Band bottom of a body-centred tetragonal array of quantum dots with space group I4₁/acd

A particle in the infinite continuum has H = −∇²/(4π²) + V. The cell is spanned by perpendicular vectors of lengths 1, 1 and 1.5, with the extra translation (1/2, 1/2, 1/2). With centres in fractional coordinates, V = −3 in cubes of side 0.24 (parallel to the axes) centred at (0.1, 0, 1/4), (0.1, 1/2, 3/4), (1/4, 0.15, 0), (1/4, 0.35, 1/2), (1/4, 0.65, 0), (1/4, 0.85, 1/2), (0.4, 0, 3/4) and (0.4, 1/2, 1/4); and V = 0 elsewhere. Bound its least energy E₀.

Bounds are rounded outwards (lower ones down, upper ones up), and each term in a sum's upper bound is rounded up. Percentage widths come from the printed numbers.

The cubes fill f = 16×0.24³/1.5 ≈ 0.147456 of the cell. So ⟨V⟩ ≈ −0.44237, its variance is σ² ≈ 1.1314, and −3 ≤ E₀ ≤ −0.442. Wave vectors are listed in the reciprocal basis, so exp(2πi G·r) is periodic for integers G = (h, j, l) with h + j + l even, and |G|² = h² + j² + (4/9)l². The ground state is periodic, and every wave but the constant has kinetic energy t = |G|² ≥ 13/9. Temple's bound fails, since 13/9 − 3 doesn't exceed ⟨V⟩. Capping all those t at 13/9 lowers H to 13/9 + V minus 13/9 times the projector on the constant. So E is a lower bound if 13/9 + V − E is positive, with harmonic mean at least 13/9. At E = −1.894 that mean is 1/(0.147456/(13/9 − 1.106) + 0.852544/(13/9 + 1.894)) ≈ 1.4471.

The Fourier coefficients are V(G) = V f F S, where F is the product of sin x/x at x = π × side × each Cartesian component of G, and S is the mean of exp(−2πi G·r) over the centres. Let w sum |V(G)|² over a set of equivalent G, so that by Parseval the w total σ². Among the first shells, it vanishes for (1, 0, 1), (0, 0, 2), (1, 1, 0), (1, 1, 2) and (1, 0, 3). Off the constant, H ≥ t − 3, so by the Schur complement any E below −14/9 with Σ w/(t − 3 − E) ≤ ⟨V⟩ − E is a lower bound. Try E = −1.556, with F and w calculated from unrounded values:

G | count | t | F | S | w | w/(t − 1.444) ≤
(2, 0, 0) | 4 | 4 | 0.662 | −0.345 | 0.0409 | 0.0161
(2, 1, 1) | 16 | 49/9 | 0.576 | −0.476 | 0.2348 | 0.0587
(2, 0, 2) | 8 | 52/9 | 0.556 | −0.655 | 0.2072 | 0.0479

The remaining 0.6485, or 57% of σ², has t ≥ 64/9 and adds at most 0.1145. The total, 0.2372, is under ⟨V⟩ − E ≥ 1.1136, so E₀ ≥ −1.556, which beats −1.894.

Now keep all waves below t = Λ, and write [g] for a function's matrix in them. Schur's bound subtracts ([V²] − [V]²)/(Λ − 3 − E) from [V]. Capping the kinetic energy at Λ replaces [V] by [1/(Λ + V − E)]⁻¹ − Λ + E, since a positive g is at least [1/g]⁻¹. Either way, E is a lower bound if t plus that matrix has no eigenvalue below E.

waves | Λ | Ritz (upper) | Schur | capped | width/(⟨V⟩ − E₀) | time
1 | 13/9 | −0.44 | −2.20 | −1.90 | 906% | 5 ms
15 | 34/9 | −0.44 | −1.06 | −0.97 | 329% | 6 ms
59 | 64/9 | −0.54 | −0.75 | −0.70 | 99% | 14 ms
153 | 121/9 | −0.587 | −0.648 | −0.639 | 32% | 52 ms
379 | 229/9 | −0.599 | −0.620 | −0.619 | 12% | 0.3 s
975 | 421/9 | −0.6036 | −0.6110 | −0.6107 | 4.4% | 2.8 s

So −0.6107 ≤ E₀ ≤ −0.6036. The table's percentages take ⟨V⟩ − E₀ as 0.16123. From 153 waves on, the width falls about as Λ^−1.6. The Ritz state has kinetic energy 0.20, and 27% of its weight in the cubes, which fill 15%.

Second-order perturbation theory has Σw/t ≈ 0.0102 + 0.0431 + 0.0359, plus at most 0.0912. Its energy, in [−0.623, −0.531], isn't placed on either side of E₀ by these bounds.

At other strengths:

V scaled by | ⟨V⟩ | capped, one wave | E₀ from 379 waves
−1 | 0.442 | 0.148 | [0.336, 0.347]
0.25 | −0.111 | −0.183 | [−0.1196, −0.1186]
1 | −0.442 | −1.894 | [−0.619, −0.599]
4 | −1.769 | −10.793 | [−5.89, −5.50]